Temple and Schur bounds for Ni₃Fe as a butterfly

Sites 1, 2, 3 are Ni²⁺ (s = 1); site 4 is Fe³⁺ (s = 5/2). H = Σ J Sᵢ·Sⱼ over 5 bonds (model values, cm⁻¹):
J = 30 on 2–4
J = 20 on 1–4
J = 8 on 1–3, 2–3
J = −6 on 1–2
Bound E(S), the lowest energy of total spin S, and find the ground state's spin.

Bounds are rounded outwards (lower ones down, upper ones up), and the squared elements w and the terms of Schur's sum are rounded up. Errors and differences come from the printed numbers.

With S(…) summing spins, H is H₀ = −6 S₁·S₂ + 20 S(1,2)·S₄ plus V = 8 S₁·S₃ + 8 S₂·S₃ + 10 S₂·S₄. If S(1,2) and S(1,2,4) have spins a and b, H₀ has Kambe's levels ε = −13 a(a+1) + 10 b(b+1) − 75.5. Piece by piece,
  8 S₃·S(1,2) ≥ −8×1×(2 + 1) = −24
  10 S₂·S₄ ≥ −10×1×(5/2 + 1) = −35
So V ≥ −24 − 35 = −59.

By Weyl, a sector's nth level is at least its nth ε − 59; ρ is this bound for n = 2. Its first Kambe state has ⟨H⟩ = η ≥ E, where each bond of V adds J × projection factors × the dot product of the groups it joins. V's squared elements w to other states follow from 6j symbols, and only nonzero ones are listed. Temple gives E ≥ η − Σw/(ρ − η) if η < ρ. The Schur complement gives E ≥ L if L < ρ and Σ w/(ε − 59 − L) ≤ η − L.

S = 3/2, 6 multiplets: (a, b) = (2, 1/2) at ε = −146, (2, 3/2) at −116, (2, 5/2) at −66, (1, 3/2) at −64, …
  η = −146 + 8×(−2/3)×(1/2) + 8×(−2/3)×(1/2) + 10×(1/2)×(−7) = −559/3, between −186.3334 and −186.3333, and ρ = −175.
  To (2, 3/2) at −116: w = (8 + 8)²×35/36 < 248.89
  Temple: E ≥ −186.3334 − 248.89/11.3333 ≥ −208.30, worse than Weyl's −205.
  Schur: L = −197.43 works, as 248.89/22.43 ≤ 11.0963 ≤ 11.0966.

S = 1/2, 3 multiplets: (a, b) = (2, 1/2) at ε = −146, (2, 3/2) at −116, (1, 3/2) at −64.
  η = −146 + 8×(−2/3)×(−1) + 8×(−2/3)×(−1) + 10×(1/2)×(−7) = −511/3, between −170.334 and −170.333, and ρ = −175.
  To (2, 3/2) at −116: w = (8 + 8)²×7/18 < 99.56
  Temple fails, as η ≥ ρ.
  Schur: L = −182.92 works, as 99.56/7.92 ≤ 12.571 ≤ 12.586.

S = 5/2, 7 multiplets: (a, b) = (2, 3/2) at ε = −116, (2, 5/2) at −66, (1, 3/2) at −64, (1, 5/2) at −14, …
  η = −116 + 8×(1/15)×(3/2) + 8×(1/15)×(3/2) + 10×(1/2)×(−11/2) = −141.9, and ρ = −125.
  To (2, 5/2) at −66: w = (8 + 8)²×21/25 = 215.04
  To (1, 3/2) at −64: w = (2×8 − 2×8 − 5×10)²×21/400 = 131.25
  Temple: E ≥ −141.9 − 346.29/16.9 ≥ −162.40.
  Schur: L = −153.68 works, as 215.04/28.68 + 131.25/30.68 ≤ 7.498 + 4.279 = 11.777 ≤ 11.78.

Diagonalization certifies −191.8934 ≤ E(3/2) ≤ −191.8933. Errors from that upper end, relative to η − E ≈ −186.3333 + 191.8933 = 5.56, with Schur and Ritz keeping the lowest Kambe states exactly:
  Weyl: ≥ −205 (236%)
  Temple: ≥ −208.30 (295%)
  1 state: ≥ −197.43 (99.6%), ≤ −186.3333 (100%)
  2 states: ≥ −192.06 (3.0%), ≤ −191.62 (4.9%)
  3 states: ≥ −191.976 (1.5%), ≤ −191.76 (2.4%)
  5 states: ≥ −191.8934 (<0.01%), ≤ −191.8932 (<0.01%)
Second-order perturbation theory, −186.3333 − 248.89/30 ≈ −194.63, is too low by 49% of η − E.

For other spins Weyl gives E(7/2) ≥ −125 from (2, 5/2), E(9/2) ≥ −55 from (2, 7/2), E(11/2) ≥ 35 from (2, 9/2). So S = 3/2 is lowest, by between −182.92 + 191.8933 = 8.9733 and −170.333 + 191.8934 = 21.5604 cm⁻¹.